Lowest level of a pentomino with hard, free and repulsive walls

A · ·
B · ·
C D E

In the union of these 5 unit squares, a particle has the energy ∫|∇ψ|² + ∮αψ², so that ∂ψ/∂n + αψ = 0 on the boundary. Here α = 1 along the left of ABC and the top of A; α = 0 (free, or Neumann) along the bottom of CDE and the right of E; and α = ∞ (hard, ψ = 0) on every other wall. Bound the lowest eigenvalue λ, in the continuum. How does λ respond to a change of one wall?

Bounds are rounded outwards (lower ones down, upper ones up). Gaps come from the printed bounds.

Along a straight run of squares, the energy per unit probability is at least the lowest level of an interval with the same length and end coefficients.

direction | runs | length | α at the ends | level ≥
along x | A, B | 1 | 1, ∞ | 4.115
along x | CDE | 3 | 0, 1 | 0.157
along y | ABC | 3 | 0, 1 | 0.157
along y | D, E | 1 | 0, ∞ | 2.467

No square's two runs are cheaper than C's, so slicing gives λ ≥ 0.314.

From above, try a piecewise bilinear ψ with these corner values:

 0  0  ·  ·
 1  0  ·  ·
 8  0  0  0
12 20 19 19

Summed over A to E, ∫|∇ψ|² = (4 + 244 + 1120 + 2284 + 2166)/6 = 2909/3 and ∫ψ² = (4 + 292 + 4096 + 4564 + 4332)/36 = 3322/9. The integral of ψ² is 126 where α = 1. So λ ≤ 9861/3322 ≤ 2.969.

Hersch's method gives each shared edge its own number p, and adds p∫ψ² over that edge to the energy on one side and −p∫ψ² on the other, which changes nothing in total. Each square then separates into intervals with these Robin coefficients at their ends (α at walls), and λ is at least the lowest square's level. The table gives each interval's two coefficients and its ground state, with rounded constants and coordinates measured within the square, and adds up the exact levels, each rounded down.

square | x ends: ground state | y ends: ground state | level ≥
A | (1, ∞): sin(2.03(1−x)) | (−1.3, 1): cosh(1.33(1−y) + 0.98) | 4.115 − 1.759 = 2.356
B | (1, ∞): sin(2.03(1−x)) | (−1.4, 1.3): cosh(1.41(1−y) + 1.6) | 4.115 − 1.979 = 2.136
C | (1, 0.4): cos(1.09x − 0.74) | (0, 1.4): cos(0.967y) | 1.193 + 0.934 = 2.127
D | (−0.4, 0.3): cosh(0.477(1−x) + 0.74) | (0, ∞): cos(πy/2) | −0.228 + 2.467 = 2.239
E | (−0.3, 0): cosh(0.577(1−x)) | (0, ∞): cos(πy/2) | −0.333 + 2.467 = 2.134

Hence λ ≥ 2.127, set by C. Subdividing tightens this. Each row below uses the optimal p on its grid for the lower bound, and Rayleigh–Ritz with piecewise biquadratic functions for the upper one. Graded parts grow as 1:3:5:… from both ends.

parts per side | numbers p | functions | lower | upper | gap/upper | time
1 | 4 | 24 | 2.165 | 2.343 | 7.6% | 10 ms
2 equal | 28 | 88 | 2.231 | 2.320 | 3.8% | 10 ms
4 graded | 136 | 336 | 2.280 | 2.311 | 1.3% | 20 ms
8 graded | 592 | 1312 | 2.2992 | 2.3083 | 0.39% | 60 ms
16 graded | 2464 | 5184 | 2.3054 | 2.3081 | 0.12% | 0.3 s

With a single wall changed, the same two methods give these enclosures of λ, for each of the six walls.

wall | α | lower | upper
right of AB | ∞ → 0 | 1.471 | 1.502
left of ABC | 1 → 0 | 1.609 | 1.615
bottom of CDE | 0 → ∞ | 4.634 | 4.638
right of E | 0 → ∞ | 2.477 | 2.484
top of A | 1 → 0 | 2.302 | 2.307
top of DE | ∞ → 0 | 0.347 | 0.359